Inner projections for two electrons on a sphere, with truncated Coulomb repulsion

Two electrons on the surface of a sphere in ℝ³ have H = −½(∇₁² + ∇₂²) + V, with V = 3/(1 + r) along the chord r, for unit radius. E is the lowest level of symmetry ¹D°, whose states are functions of r times (x₁y₂ − x₂y₁)(z₁ − z₂) + (x₁z₂ − x₂z₁)(y₁ − y₂).

Bounds are rounded outwards (lower ones down, upper ones up). Gaps come from the printed numbers.

Write the state as f(r) times the free state with orbital momenta 1 and 2. On f, H = 4 + K + V, and means ⟨…⟩ have the weight r⁵(4 − r²) on [0, 2]. Here Krᵏ = ¼k(k + 8) rᵏ − k(k + 4) rᵏ⁻², so Kr² = −12 + 5r² and Kr³ = −21r + (33/4)r³. Its levels are 0, 5, 12, … ⟨Krᵏ⟩ = 0 and ⟨r⟩ = 32/21 give ⟨r²⟩ = 12/5, ⟨r³⟩ = 128/33, ⟨r⁴⟩ = 32/5, ⟨r⁵⟩ = 1536/143, ⟨r⁶⟩ = 128/7 and ⟨r⁷⟩ = 2048/65.

Schwarz's inequality gives V ≥ |g⟩⟨g|/⟨g²/V⟩ for any g. Choosing g = (K − ε)f makes this weaker repulsion solvable: it lifts as many of K's levels above ε as the quadratic form G = ⟨fg⟩ + ⟨g²/V⟩ has negative directions. Try f = 1, with Kf = 0 and 1/V = (1 + r)/3:
⟨(1 + r)f²⟩ = ⟨1 + r⟩ = 1 + 32/21 = 53/21.
So G = (53/63)ε² − ε, negative from 0 to 1.189. Hence E − 4 ≥ 1.188.

At ε = 1.2, one level must be lifted:
f = 1 + 0.078r² − 0.017r³
g = −2.136 + 0.357r + 0.2964r² − 0.11985r³
⟨fg⟩ ≈ ⟨−2.136 + 0.357r + 0.129792r² − 0.055692r³ + 0.0170502r⁴ − 0.0143871r⁵ + 0.00203745r⁶⟩ ≈ −1.50467
⟨g²/V⟩ ≈ ⟨1.520832 + 1.012464r − 0.8879586r² − 0.138381r³ + 0.2419696r⁴ − 0.02292234r⁵ − 0.01889435r⁶ + 0.004788008r⁷⟩ ≈ 1.50354.
G ≈ −0.00113 < 0, so E − 4 ≥ 1.2. Bazley's projection on 1, 2, 4, 8 and 16 of K's eigenfunctions gives 1.188, 1.20009, 1.200931, 1.20096029 and 1.200960734.

Building f from the first n of 1, r², r³, …, with Rayleigh–Ritz in the same, encloses E − 4. Gaps are relative to V's shift of this level, about 1.20.
n | lower | upper | gap | time
2 | 1.20009 | 1.20108 | 0.083% | 10 ms
3 | 1.200906 | 1.200965 | 0.0049% | 10 ms
4 | 1.2009572 | 1.2009609 | 0.00031% | 10 ms
6 | 1.200960721 | 1.200960739 | 1.5×10⁻⁶% | 20 ms
So, with Bazley's lower bound, 5.200960734 ≤ E ≤ 5.200960739.